A sum of squares for free fermions on a star with three arms

The c are fermion operators, and n = c†c. There are N particles. Enclose the lowest eigenvalue E₀ of
  (a) H = n₁ − (c†₁c₂ + c†₁c₃ + c†₁c₄ + h.c.); N = 2
  (b) H = −n₁ − (2c†₁c₂ + 2c†₁c₃ + 2c†₁c₄ + h.c.); N = 2

Bounds are rounded outwards (lower ones down, upper ones up). Unless stated otherwise, percentages come from the rounded numbers as printed.

(a) The aim is to write the energy as a constant plus squares A†A, whose means cannot be negative. H is unchanged by complex conjugation and the site permutations (2 3 4) and (2 3). Average the ground state over the group that these generate, and write ≃ between operators that then have equal means. Then H ≃ n₁ − 6c†₁c₂. Take
  A₁ = 5c₁ − 2c₂ − 2c₃ − 2c₄
    A₁†A₁ = 25n₁ + 4n₂ + 4n₃ + 4n₄ − (10c†₁c₂ + 10c†₁c₃ + 10c†₁c₄ − 4c†₂c₃ − 4c†₂c₄ − 4c†₃c₄ + h.c.) ≃ 25n₁ + 12n₂ − 60c†₁c₂ + 24c†₂c₃
  A₂ = 3c†₁ + 2c†₂ + 2c†₃ + 2c†₄
    A₂†A₂ = 21 − 9n₁ − 4n₂ − 4n₃ − 4n₄ − (6c†₁c₂ + 6c†₁c₃ + 6c†₁c₄ + 4c†₂c₃ + 4c†₂c₄ + 4c†₃c₄ + h.c.) ≃ 21 − 9n₁ − 12n₂ − 36c†₁c₂ − 24c†₂c₃
Let W = A₁†A₁ + A₂†A₂, and compare it with the energy term by term:
operator | coefficient in W | in 16H
c†₁c₂ | −60 − 36 = −96 | −96
n₁ | 25 − 9 = 16 | 16
n₂ | 12 − 12 = 0 | 0
c†₂c₃ | 24 − 24 = 0 | 0
1 | 21 | 0
So 16H ≃ W − 21. As ⟨W⟩ ≥ 0, E₀ ≥ −21/16 = −1.3125.

For an upper bound, take the state (unnormalized; a ket lists its sites' occupations, and its own creation operators stand in the order of those sites):
  3|1100⟩ − 2|1010⟩ − |1001⟩ − 4|0110⟩ − 3|0101⟩ + |0011⟩ on sites 1, 2, 3 and 4, with ⟨c†₁c₂⟩ = ⟨c†₁c₃⟩ = ⟨c†₁c₄⟩ = 11/40, ⟨n₁⟩ = 7/20
This gives −6·(11/40) = −33/20 from the hopping and 7/20 from the site terms. So ⟨H⟩ = −13/10 = −1.3.

Hence −1.3125 ≤ E₀ ≤ −1.3, a gap of 0.76% of the energy that the trial state gains by hopping (1.65). Numerically (uncertified) E₀ ≈ −1.3028, so the lower bound has 78% of the slack. Of the unrounded lower bound's slack in the ground state, in shares rounded to add up, the squares in turn hold 36%, 64%.

(b) Average as before. Then H ≃ −n₁ − 12c†₁c₂. Take
  A₁ = 5c₁ − 4c₂ − 4c₃ − 4c₄
    A₁†A₁ = 25n₁ + 16n₂ + 16n₃ + 16n₄ − (20c†₁c₂ + 20c†₁c₃ + 20c†₁c₄ − 16c†₂c₃ − 16c†₂c₄ − 16c†₃c₄ + h.c.) ≃ 25n₁ + 48n₂ − 120c†₁c₂ + 96c†₂c₃
  A₂ = 7c†₁ + 4c†₂ + 4c†₃ + 4c†₄
    A₂†A₂ = 97 − 49n₁ − 16n₂ − 16n₃ − 16n₄ − (28c†₁c₂ + 28c†₁c₃ + 28c†₁c₄ + 16c†₂c₃ + 16c†₂c₄ + 16c†₃c₄ + h.c.) ≃ 97 − 49n₁ − 48n₂ − 168c†₁c₂ − 96c†₂c₃
Let W = A₁†A₁ + A₂†A₂:
operator | in W | in 24H
c†₁c₂ | −120 − 168 = −288 | −288
n₁ | 25 − 49 = −24 | −24
n₂ | 48 − 48 = 0 | 0
c†₂c₃ | 96 − 96 = 0 | 0
1 | 97 | 0
So 24H ≃ W − 97. Thus E₀ ≥ −97/24 ≥ −4.0417.

For an upper bound, take the state:
  6|1100⟩ − 4|1010⟩ − 2|1001⟩ − 5|0110⟩ − 4|0101⟩ + |0011⟩ on sites 1, 2, 3 and 4, with ⟨c†₁c₂⟩ = ⟨c†₁c₃⟩ = ⟨c†₁c₄⟩ = 2/7, ⟨n₁⟩ = 4/7
This gives −12·(2/7) = −24/7 from the hopping and −4/7 from the site terms. So ⟨H⟩ = −4.

Hence −4.0417 ≤ E₀ ≤ −4, a gap of 1.2% of the energy that the trial state gains by hopping (3.429). Numerically E₀ ≈ −4.0000, so the lower bound has all of the slack. The squares hold 57%, 43%.